Extended Bose–Hubbard model on the chain at filling 1/3

Each site of the infinite chain holds any number of bosons, n = b†b. A site has 2 neighbours.
H = −Σ_⟨ij⟩ K_ij + 8 Σ_⟨ij⟩ n_i n_j + Σ u_i, with K_ij = b_i†b_j + h.c. and u = 8n(n − 1).
Bound e, the lowest energy per site at mean density ⟨n⟩ = 1/3.

Bounds and percentage ranges are rounded outwards (lower ends down, upper ends up). Gaps and other percentages come from the printed numbers.

Anderson's bound writes H as a sum of overlapping cluster Hamiltonians h, each at least its lowest level. A chemical potential handles the density: replacing u by v = u + 2n shifts e by 2/3. Each h conserves N = Σ n, so small N can be diagonalized (levels at or near the minimum are rounded down, to certified floors). For the tail of large N, h is bounded by a sum of one-site floors, since ±K_ij ≤ n_i + n_j, and n_i n_j ≥ 0.
A bond has h = −K₁₂ + 8n₁n₂ + ½(v₁ + v₂). On |1, 1⟩, |2, 0⟩ (symmetrized) it is [10, −2; −2, 10]. For N = 0…2 the lowest levels are 0, −0.0001, 8. For whole n the floor is 4n² − 4n ≥ 0 on each end, so h ≥ 0 for all N. So e ≥ −2/3 − 0.0001 ≥ −0.667.

Trial states bound e from above. The best Gutzwiller product of one-site states that was found has probabilities P(0), P(1), … ≈ 0.343, 0.657, <0.001, … with |⟨b⟩| = 0.49 on 1 of 2 sites, and 0.991, 0.009, <0.001, … with |⟨b⟩| = 0.09 on 1 of 2 sites. From its unrounded amplitudes, on-site energy 0.0016, neighbours' interaction 0.0474 and hopping −0.0929 give e ≤ −0.043. Products of clusters of 2 sites, holding 1/2 of the bonds, give −0.119. Matrix-product states of bond dimension 2, 4, 8 and 12 give −0.434, −0.455, −0.458 and −0.459.

In the table, a cluster's bonds first have equal weights within a class, each with its share of its ends. Then each u, n, K_ij and n_i n_j gets its own weight. The chemical potential is optimized for every entry. Sectors up to the listed N are certified one by one, on symmetric states, which hold the lowest level by Perron–Frobenius. A star is all the bonds at one site. An asterisk means that the tail's floor is reached, so a higher N could do better. Gaps from the reweighted bounds to −0.459 are relative to T = 0.489, the size of the hopping energy in the matrix-product state.
clusters | sites | N ≤ | states in the largest sector | e ≥ (equal) | e ≥ (reweighted) | gap | seconds
bonds | 2 | 24 | 13 | −0.667 | −0.667 | 43% | 0.04
stars | 3 | 4 | 9 | −0.667 | −0.667 | 43% | 0.03
4 consecutive sites | 4 | 5 | 28 | −0.537 | −0.533 | 15% | 0.07
5 consecutive sites | 5 | 6 | 110 | −0.547 | −0.507 | 9.8% | 0.1
6 consecutive sites | 6 | 7 | 396 | −0.561 | −0.504 | 9.2% | 0.3
7 consecutive sites | 7 | 8 | 1519 | −0.513 | −0.487 | 5.7% | 0.5
8 consecutive sites | 8 | 9 | 5720 | −0.516 | −0.480 | 4.3% | 0.9
9 consecutive sites | 9 | 10 | 21942 | −0.524 | −0.480* | 4.3% | 3
10 consecutive sites | 10 | 13 | 248710 | −0.500 | −0.474 | 3.1% | 200

Once averaged over the lattice's symmetries, a state has the same ⟨n⟩, ⟨u⟩ and ⟨K⟩ throughout each class, and reweighting exploits that. The optimum of the equally weighted 10 consecutive sites has these uncertified averages:
part | averages | its best share of the class's u or K
α: 2 sites of degree 1 | ⟨n⟩ = 0.35, ⟨u⟩ = 0.0002 | 0.04
β: 2 sites of degree 2 | ⟨n⟩ = 0.44, ⟨u⟩ = 0.001 | 0.09
γ: 2 sites of degree 2 | ⟨n⟩ = 0.23, ⟨u⟩ = 0.001 | 0.20
δ: 2 sites of degree 2 | ⟨n⟩ = 0.31, ⟨u⟩ = 0.001 | 0.31
ε: 2 sites of degree 2 | ⟨n⟩ = 0.34, ⟨u⟩ = 0.001 | 0.36
2 bonds α–β | ⟨K⟩ = 0.73 | 0.05
2 bonds β–γ | ⟨K⟩ = 0.50 | 0.15
2 bonds γ–δ | ⟨K⟩ = 0.34 | 0.26
2 bonds δ–ε | ⟨K⟩ = 0.51 | 0.35
1 bond ε–ε | ⟨K⟩ = 0.53 | 0.19
After reweighting, ⟨u⟩ = 0.0004 to 0.001 on sites and ⟨K⟩ = 0.50 on bonds. Leaving the weights of n, of u or of the bonds unoptimized gives −0.474, −0.474 or −0.490. With all weights free, also making equivalent sites agree on every P(n) up to n = 4 adds nothing visible. Thus −0.474 ≤ e ≤ −0.459, and the Gutzwiller bound is too high by 85% to 89% of T.

With the hopping scaled by s, using reweighted 8 consecutive sites:
s | e ≥ | Gutzwiller e ≤ | its largest |⟨b⟩|
1/4 | −0.115 | −0.002 | 0.47
1/2 | −0.233 | −0.010 | 0.48
3/4 | −0.355 | −0.024 | 0.48
5/4 | −0.608 (limited by the tail) | −0.070 | 0.50
3/2 | −0.739 | −0.106 | 0.52
2 | −1.008 | −0.215 | 0.56
As e is concave in s, the true hopping energy at s = 1 is at least (−1.008 + 0.459)/1 = −0.549 and at most (−0.459 + 0.115)/0.75 < −0.458.